Choosing moments to bound the energy of a seven-site cluster with 13 bonds in the attractive Hubbard model

The seven sites have one orbital each, and the 13 bonds are 1–2–3–4–5–6, 1–3, 1–5, 1–6, 1–7, 2–5, 2–6, 2–7 and 3–7. The Hamiltonian is H = −t Σ hᵢⱼ + U Σ nᵢ↑nᵢ↓, where hᵢⱼ = Σσ (c†ᵢσ cⱼσ + h.c.) hops along a bond. Here t = 1 and U = −6, so energies are in units of t.

E₀ is the lowest energy of this finite lattice model with nine electrons. Which of 10 families of constraints raise a lower bound on it most cheaply?

Bounds are rounded outwards (lower ones down, upper ones up), and in the table of candidates, shares between 1.5% and 2% are rounded down. Unless stated otherwise, gaps and percentages come from the printed numbers.

The one-electron levels are −3.964, −1, −0.650, 1 (twice), 1.403 and 2.212, so nine free electrons leave an open shell, with three in the two orbitals at 1, at a total of −8.23. With the interaction, the best determinant found gives E₀ ≤ −28.2994, and a Lanczos vector of spin 1/2 over 735 determinants gives E₀ ≤ −28.9285. Their difference, 0.6291, serves as the correlation energy.

A ground state chosen with total Sᶻ = ½ makes the matrix ⟨A†B⟩ positive semidefinite for A, B in any list of operators, and has ⟨A†(Σnᵢ − 9)⟩ = ⟨A†(Sᶻ − ½)⟩ = 0, so the least ⟨H⟩ under these conditions is a lower bound. The first list has 1, cᵢσ, nᵢ, nᵢ↑nᵢ↓, cᵢ↑cᵢ↓, the spins Sᵢ and their adjoints. Averaging over the four permutations of the sites that preserve H leaves 133 unknown moments, and the bound is −32.2295, which up to rounding is the free value plus U for four pairs. No state has the optimal moments found. They make site 4 empty, single and double with probabilities p₀ = 0.2968, p₁ = 0.0002 and p₂ = 0.7030, for which Cauchy–Schwarz limits √(⟨h₃₄⟩² + ⟨h₄₅⟩²) to √(8p₁)(√p₀ + √p₂) = 0.06, yet they have √(1.151² + 1.151²) = 1.63.

At site 6 the equations of motion are
  [c₆↑, H] = −c₁↑ − c₂↑ − c₅↑ − 6n₆↓c₆↑,
  [n₆↓c₆↑, H] = −6n₆↓c₆↑ − (n₆↓c₁↑ − S⁻₆c₁↓ + c†₁↓c₆↑c₆↓) − (n₆↓c₂↑ − S⁻₆c₂↓ + c†₂↓c₆↑c₆↓) − (n₆↓c₅↑ − S⁻₆c₅↓ + c†₅↓c₆↑c₆↓).
They suggest some of these 10 candidates, each taken together with adjoints, spin-rotated images and i ↔ j:
- Hubbard operators: nᵢ↓cᵢ↑ on the 7 sites
- bond hops: c†ᵢσ cⱼσ′ on the 13 bonds
- bond pairs: cᵢσ cⱼσ′ on the 13 bonds
- charge-dressed electrons: nᵢcⱼ↑ on the 13 bonds
- pair-dressed holes: c†ⱼ↓cᵢ↑cᵢ↓ on the 13 bonds
- spin twists: Sᵢ×Sⱼ on the 13 bonds
- spin-dressed Hubbard operators: Sᶻᵢ(nⱼ↓ − ½)cⱼ↑ + S⁻ᵢ(nⱼ↑ − ½)cⱼ↓ on the 13 bonds
- distant spin dressings: Sᶻᵢcₖ↑ + S⁻ᵢcₖ↓ on the 8 pairs i, k two bonds apart
- distant pair dressings: c†ₖ↓cᵢ↑cᵢ↓ on the 8 pairs i, k two bonds apart
- three-site density matrices: ρ ⪰ 0 on the 23 connected triples

Each round tries every candidate left. The table gives the share of the remaining gap that it closes, and in brackets the moments that it adds. Of those that close at least 2% and a third of the round's largest share, the best per added moment is kept. A row ends when its family is kept. We stop after six rounds. Figures for sets whose bounds aren't printed use unrounded values.

candidate | round 1 | round 2 | round 3 | round 4 | round 5 | round 6
Hubbard operators | 62% (54)
bond hops | 65% (348) | 37% (330) | 25% (272) | 1% (251) | 6% (213) | 4% (130)
bond pairs | 0% (197) | 0% (179) | 1.8% (153) | 1% (123) | 0.3% (114) | 0.1% (67)
charge-dressed electrons | 0% (266) | 48% (292)
pair-dressed holes | 0% (243) | 26% (303) | 57% (422)
spin twists | 0% (74) | 0% (74) | 0.1% (74) | 0% (74) | 0% (74) | <0.1% (26)
spin-dressed Hubbard operators | 5% (327) | 13% (329) | 8% (605) | 4% (812) | 5% (961) | 11% (605)
distant spin dressings | 2% (184) | 4% (215) | 3% (400) | 7% (540) | 11% (553) | 8% (484)
distant pair dressings | 0% (148) | 11% (192) | 14% (346) | 23% (394)
three-site density matrices | 56% (1194) | 61% (1140) | 47% (970) | 34% (818) | 30% (791)

round | added | moments | largest block | seconds for the kept set | E₀ ≥ | gap/correlation energy
1 | Hubbard operators | 187 | 11 | 0.09 | −30.1960 | 201%
2 | charge-dressed electrons | 479 | 17 | 0.3 | −29.5831 | 104%
3 | pair-dressed holes | 901 | 26 | 0.8 | −29.2074 | 44%
4 | distant pair dressings | 1295 | 34 | 2.0 | −29.1442 | 34%
5 | three-site density matrices | 2086 | 34 | 8.8 | −29.0794 | 24%
6 | bond hops | 2216 | 34 | 10 | −29.0727 | 23%

The charge-dressed electrons work together with the Hubbard operators: they raise the bound by under 0.001 in round 1, but by 0.6129 in round 2. Once the Hubbard operators are in, the gain from bond hops falls from 2.150 to 0.470. Leaving one family out of the final set multiplies its gap by 3.5 (Hubbard operators), 1.98 (charge-dressed electrons), 1.94 (pair-dressed holes), 1.27 (distant pair dressings), 1.40 (three-site density matrices) and 1.05 (bond hops).

Here are some uncertified moments of the optima found, beside the symmetry-averaged trial state's. Spin correlations are left out where the energy needn't fix them yet.

moment | round 1 | round 2 | round 6 | trial state
⟨n₁⟩ | 1.034 | 0.995 | 0.786 | 0.422
⟨n₃⟩ | 1.263 | 1.274 | 1.361 | 1.534
⟨n₄⟩ | 1.608 | 1.609 | 1.645 | 1.712
⟨n₆⟩ | 1.399 | 1.427 | 1.530 | 1.688
⟨n₁↑n₁↓⟩ | 0.426 | 0.399 | 0.284 | 0.093
⟨n₃↑n₃↓⟩ | 0.518 | 0.524 | 0.561 | 0.657
⟨n₄↑n₄↓⟩ | 0.712 | 0.709 | 0.729 | 0.760
⟨n₆↑n₆↓⟩ | 0.620 | 0.625 | 0.680 | 0.752
⟨h₁₂⟩ | 0.147 | 0.149 | 0.473 | 0.686
⟨h₁₃⟩ | 0.567 | 0.554 | 0.519 | 0.541
⟨h₁₆⟩ | 0.596 | 0.562 | 0.488 | 0.545
⟨h₃₄⟩ | 0.767 | 0.725 | 0.648 | 0.572
⟨h₃₇⟩ | 0.411 | 0.347 | 0.294 | 0.092
⟨S₁·S₂⟩ | – | – | −0.015 | −0.028
⟨S₁·S₃⟩ | – | – | −0.014 | −0.017
⟨S₁·S₆⟩ | – | – | −0.014 | −0.016
⟨S₃·S₄⟩ | – | – | −0.022 | −0.015

The mean occupations per one-electron orbital, each rounded on its own, are:

level | round 1 | round 2 | round 6 | trial state
−3.964 | 1.969 | 1.925 | 1.896 | 1.869
−1.000 | 1.913 | 1.872 | 1.870 | 1.909
−0.650 | 1.912 | 1.875 | 1.872 | 1.903
1.000 | 1.082 | 1.144 | 1.011 | 0.961
1.403 | 0.822 | 0.774 | 0.946 | 1.006
2.212 | 0.221 | 0.267 | 0.393 | 0.392

With the multipliers checked in interval arithmetic, the families kept give −29.0727 ≤ E₀ ≤ −28.9285. For other values of U, here is the bracket with the first list and Hubbard operators, and the share of it that one more family closes.

U | −8 | −2 | 1 | 2 | 4 | 8 | 16
E₀ ≤ | −36.534 | −14.428 | −5.539 | −3.048 | 1.529 | 9.979 | 26.281
E₀ ≥ | −37.920 | −15.118 | −5.790 | −3.577 | 0.658 | 8.855 | 24.986
bond hops | 33% | 45% | 43% | 35% | 33% | 33% | 32%
bond pairs | 0% | 0% | 0% | 0% | 0% | 0% | 0%
charge-dressed electrons | 48% | 42% | 23% | 21% | 24% | 31% | 36%
pair-dressed holes | 25% | 26% | 25% | 18% | 11% | 6% | 3%
spin twists | 0% | 0% | 0% | 0% | 0% | 0% | 0%
spin-dressed Hubbard operators | 12% | 12% | 27% | 28% | 31% | 40% | 51%
distant spin dressings | 3% | 6% | 25% | 17% | 14% | 12% | 11%
distant pair dressings | 11% | 11% | 9% | 4% | 3% | 2% | 1%
three-site density matrices | 62% | 55% | 42% | 42% | 43% | 46% | 48%